# Second-order perturbation theory made rigorous with dressed annihilators: two C–H σ bonds and one lone pair of methyl vinyl ether

Methyl vinyl ether (C₃H₆O, SMILES COC=C, with its heavy atoms numbered from the left). Bond lengths in Å: C1–H6, C1–H7 1.10. We keep 6 electrons in 5 localized RHF/cc-pVDZ orbitals, and freeze the other 26. Filled in the mean field: 1 = σ(C1–H6), 2 = σ(C1–H7), 3 = p(O). Empty: 4 = σ*(C1–H6), 5 = σ*(C1–H7).

H = Σ h_pq E_pq + ½ Σ (pq|rs) (E_pq E_rs − δ_qr E_ps), where E_pq = a†_p↑ a_q↑ + a†_p↓ a_q↓. It is defined by these rounded integrals, in units of 10 millihartree, with h_pq = h_qp and (pq|rs) = (qp|rs) = (rs|pq). Any others are zero.
h11 = −275, h22 = −275, h33 = −239, h44 = −189, h55 = −189, h12 = −14, h13 = 6, h14 = −26, h15 = −4, h23 = −6, h24 = −4, h25 = −26, h34 = 1, h35 = −1, h45 = −1
(11|11) = 70, (11|22) = 41, (11|33) = 28, (11|44) = 63, (11|55) = 42, (22|22) = 70, (22|33) = 28, (22|44) = 42, (22|55) = 63, (33|33) = 74, (33|44) = 29, (33|55) = 29, (44|44) = 62, (44|55) = 42, (55|55) = 62
(12|12) = 2, (14|14) = 15, (15|15) = 2, (24|24) = 2, (25|25) = 15, (34|34) = 1, (35|35) = 1, (45|45) = 2
(11|12) = 2, (11|13) = 1, (11|15) = 1, (11|24) = 3, (11|25) = 9, (11|34) = −2, (11|35) = 1, (11|45) = 1, (22|12) = 2, (22|14) = 9, (22|15) = 3, (22|23) = −1, (22|24) = 1, (22|34) = −1, (22|35) = 2, (22|45) = 1, (33|13) = −1, (33|14) = 4, (33|15) = −1, (33|23) = 1, (33|24) = −1, (33|25) = 4, (33|34) = 4, (33|35) = −4, (33|45) = −2, (44|12) = 1, (44|13) = 1, (44|24) = 2, (44|25) = 10, (44|34) = −2, (44|35) = 1, (55|12) = 1, (55|14) = 10, (55|15) = 2, (55|23) = −1, (55|34) = −1, (55|35) = 2
(12|14) = 1, (12|15) = 2, (12|24) = 2, (12|25) = 1, (12|45) = 1, (13|14) = −1, (14|25) = 4, (14|34) = 1, (14|45) = −1, (15|24) = 1, (15|45) = 2, (23|25) = 1, (24|45) = 2, (25|35) = −1, (25|45) = −1, (34|35) = −1

Proved bounds are rounded outwards, and the gaps between them come from the printed numbers. Means, estimates and other approximate numbers below are rounded one at a time, so a list of them can miss its exact total in the last digit, and one that shows as zero may just be small.

The aim is to bound the lowest energy E of 6 electrons from below. The plan, which follows Hastings, is to square operators that annihilate the ground state to first order in the repulsion. Write E12 for E_pq with p = 1 and q = 2, n1 = E11, T12 = E12 + E21, a1 = a_1↑ and |A|² = A†A.

## Normal order about the mean field

The mean-field determinant Φ = |22200⟩ has the energy −980, which is worked out below. Let i and j run over its filled orbitals and a and b over its empty ones, and count holes and excited electrons by x1 = 2 − n1, x2 = 2 − n2, x3 = 2 − n3, x4 = n4 and x5 = n5. Then
H = −980 + F + V + V† + W,
where V = ½ Σ (ia|jb) E_ai E_bj excites two electrons:
V = 7.5 E41² + 4 E41E52 + E41E43 + E51² + E51E42 + E42² + 7.5 E52² − E52E53 + 0.5 E43² − E43E53 + 0.5 E53²
W is the rest of the repulsion, written with operators X_pq (p ≤ q) that give zero on Φ: the de-excitations E_ia, the T_ij and T_ab, and δn_p, which is n_p less its value in Φ. It is Σ (pq|rs) X_pq† X_rs, with a factor ½ on each term in which neither X is a de-excitation. That leaves a one-electron operator F. It is the Fock operator, measured from Φ,
69 x1 + 69 x2 + 53 x3 + 61 x4 + 61 x5 − 10 T12 + 6 T13 − 2 T14 − 6 T23 − 2 T25
less the self-repulsion that W gives to a single hole or excited electron, which is ½ Σ_k (ik|kj) or ½ Σ_c (ac|cb), summed over the orbitals on its own side:
F = 33 x1 + 33 x2 + 16 x3 + 29 x4 + 29 x5 − 8 T12 + 6 T13 − 2 T14 − 6 T23 − 2 T25

## A trial state

H is small enough to diagonalize numerically, so we use the ground state and its energy to choose a short trial state, allowing up to seven configurations and 26 determinants in all. For an upper bound, mix these configurations, where |↑22↓0⟩ means a†_1↑ a†_2↑ a†_2↓ a†_3↑ a†_3↓ a†_4↓ acting on the vacuum, and so on:
φ1 = |22200⟩
φ2 = |20202⟩ + |02220⟩
φ3 = |↑↑2↓↓⟩ + |↑↓2↑↓⟩ − 2|↑↓2↓↑⟩ − 2|↓↑2↑↓⟩ + |↓↑2↓↑⟩ + |↓↓2↑↑⟩
φ4 = |2↑20↓⟩ − |2↓20↑⟩ + |↑22↓0⟩ − |↓22↑0⟩
φ5 = |2↑↓02⟩ − |2↓↑02⟩ − |↑2↓20⟩ + |↓2↑20⟩
φ6 = |20220⟩ + |02202⟩
φ7 = |00222⟩
The determinant |22200⟩ has the energy −2·275 − 2·275 − 2·239 + 70 + 70 + 74 + 4·41 + 4·28 + 4·28 − 2·2 = −980. By the Slater–Condon rules, the lower triangle of ⟨φi|H + 980|φj⟩ is
φ1: 0
φ2: 30, 340
φ3: −24, −36, 2160
φ4: −8, −8, 12, 416
φ5: 4, −24, 0, 4, 664
φ6: 4, 8, 12, 0, 0, 456
φ7: 0, 30, −24, 0, 0, 4, 336
Take ψ = 200 φ1 − 17 φ2 + 2 φ3 + 3 φ4 − 2 φ5 − φ6 + 2 φ7. Then ⟨ψ|H + 980|ψ⟩ = −122796 and ⟨ψ|ψ⟩ = 40684, so E ≤ −980 − 122796/40684 ≤ −983.01.

For comparison, second-order perturbation theory lowers the energy by Σ (ia|jb)(2 (ia|jb) − (ib|ja))/(ε_a + ε_b − ε_i − ε_j). With the diagonal of the Fock matrix as ε, and one term for each set of orbitals, that is 225/260 + 52/260 + 2/244 + 4/260 + 4/260 + 225/260 + 2/244 + 1/228 + 2/228 + 1/228 ≈ 2.00. It is an estimate, and not a bound in either direction.

## Dropping the rest of the repulsion

W gives zero on Φ, so dropping it costs nothing at first order. But it has to be nonnegative, and the factor ½, or the rounding of the integrals, can spoil that. Here T12² has the coefficient 1, |E15|² has 2 and each of their cross terms 2, whose square is more than the product. Add a little of some |X|², and pay for that out of F, using |E_ia|² ≤ x_i + x_a, δn_p² ≤ 2 x_p, and T_pq² ≤ 2 x_p + 2 x_q for two filled or two empty orbitals. Where W has some to spare, it can give to F instead, because an integer q has q² ≥ ±q. We tune these amounts numerically for the best bound, together with the weights of the squares in the next section.

Since the δn add up to zero, δn5 can be eliminated, and an exact Cholesky factorization of the coefficients then shows that
W + 0.8 δn4² + 0.8 δn5² + T12² + 0.5 T13² + 4.4|E15|² + 0.5 T23² + 4.4|E24|² + 0.4|E34|² + 0.4|E35|² + 0.7 T45² − 2.4 δn1² − 2.4 δn2² ≥ 0.
The terms after W are at most 5 x1 + 5 x2 + 2.8 x3 + 7.8 x4 + 7.8 x5, which comes out of F.

## Dressing the annihilators

To first order the ground state is (1 − ½ Σ t_iajb E_ai E_bj) Φ, for some amplitudes t. To that order it is annihilated by a_a + θ_a and by a_i† + θ_i, where
θ_a = Σ t_iajb a_i E_bj (summed over i, j, b) and θ_i = −Σ t_iajb a_a† E_bj (summed over a, j, b).
Square each of these with a weight w_p, and add its partner w_p |θ_p†|², and the same for spin down. The squares contain w_p x_p, which comes out of F. Their cross terms add up to exactly V + V† if
t_iajb = (ia|jb)/(w_i + w_a + w_j + w_b).
What remains is the anticommutator w_p (θ†θ + θθ†), in which the partner has cancelled the terms with six fermion operators. To bound it, expand θ = Σ c_m m, where each m is a different product of three operators that create holes or excited electrons. Each m†m + mm† is at most 1. If m and m′ have no factor in common, m† anticommutes with m′. If they share one or two factors, their cross terms are at most ½ |c c′| or |c c′| times the number of holes and excited electrons in the spin orbitals that they don't share.

The constants add up to the second-order formula with w_a in place of ε_a and −w_i in place of ε_i, so the weights should be as large as F allows. Its coefficients of x, after paying for W, are (28, 28, 13.2, 21.2, 21.2). There are as many holes as excited electrons, so a chemical potential can move any amount from one side to the other. Only the sums w_i + w_a matter, and the tightest limit is about w3 + w4 ≤ 34.4. It can be worth exceeding a limit, but then the leftover one-electron operator goes negative, and that is paid for below. To avoid that, some must also be kept back for the cross terms, and a term b T_pq between two filled or two empty orbitals needs the amounts kept back from them to have a product of about b² or more. We alternate between tuning and adjusting what is kept back for the cross terms, and stop after three adjustments. Tuning the weights numerically, together with the changes to W, gives
w1 = 26, w2 = 26, w3 = 4, w4 = 4, w5 = 4
The second-order formula then gives 225/60 + 52/60 + 2/38 + 4/60 + 4/60 + 225/60 + 2/38 + 1/16 + 2/16 + 1/16 ≈ 8.86.
With Σ for the sum over the two spins, and rounding up,
θ1 = −(15/60) a4†E41 − (4/60) a4†E52 − (1/38) a4†E43 − (2/60) a5†E51 − (1/60) a5†E42
26 Σ (θ1†θ1 + θ1θ1†) ≤ 3.72 + 0.67 x1 + 0.65 x2 + 0.22 x3 + 0.81 x4 + 0.87 x5
θ2 = −(1/60) a4†E51 − (2/60) a4†E42 − (4/60) a5†E41 − (15/60) a5†E52 + (1/38) a5†E53
26 Σ (θ2†θ2 + θ2θ2†) ≤ 3.72 + 0.65 x1 + 0.67 x2 + 0.22 x3 + 0.87 x4 + 0.81 x5
θ3 = −(1/38) a4†E41 − (1/16) a4†E43 + (1/16) a4†E53 + (1/38) a5†E52 + (1/16) a5†E43 − (1/16) a5†E53
4 Σ (θ3†θ3 + θ3θ3†) ≤ 0.14 + 0.02 x1 + 0.02 x2 + 0.03 x3 + 0.11 x4 + 0.11 x5
θ4 = (15/60) a1E41 + (4/60) a1E52 + (1/38) a1E43 + (1/60) a2E51 + (2/60) a2E42 + (1/38) a3E41 + (1/16) a3E43 − (1/16) a3E53
4 Σ (θ4†θ4 + θ4θ4†) ≤ 0.65 + 0.27 x1 + 0.16 x2 + 0.18 x3 + 0.11 x4 + 0.13 x5
θ5 = (2/60) a1E51 + (1/60) a1E42 + (4/60) a2E41 + (15/60) a2E52 − (1/38) a2E53 − (1/38) a3E52 − (1/16) a3E43 + (1/16) a3E53
4 Σ (θ5†θ5 + θ5θ5†) ≤ 0.65 + 0.16 x1 + 0.27 x2 + 0.18 x3 + 0.13 x4 + 0.11 x5

Subtracting all this leaves the one-electron operator
0.23 x1 + 0.23 x2 + 8.37 x3 + 15.17 x4 + 15.17 x5 − 8 T12 + 6 T13 − 2 T14 − 6 T23 − 2 T25
It is zero in Φ. Filling the lowest eigenvectors of its matrix, with their eigenvalues bounded in exact arithmetic, shows that it is never below −1.88. Hence
E ≥ −980 − 3.72 − 3.72 − 0.14 − 0.65 − 0.65 − 1.88 = −990.76

The lower bound is at most 7.75 below the upper bound. Evaluating each nonnegative part in ψ shows where that slack lies.

| part | slack |
| --- | --- |
| the squares of the dressed operators | 4.10 |
| their partners | 0.07 |
| the bounds on the anticommutators | 0.16 |
| the dropped W, and the bounds on the terms added to it | 1.28 |
| the leftover one-electron operator | 2.14 |

We also tried keeping parts of |E14|² and |E25|² back from W and dressing them too, but tuning showed that little or nothing is worth keeping, so we stay with the simpler proof. For such a try we roughly estimate each de-excitation's gain, and take up to four, in the order of their orbitals, from those whose estimates are over 8% of the largest.

## Result

So −990.76 ≤ E ≤ −983.01 is proved for this Hamiltonian. The window is 7.75 wide (about 78 millihartree), against the 3.01 by which the upper bound lies below the mean-field determinant. Diagonalizing in floating point gives E ≈ −983.08, which isn't part of the proof.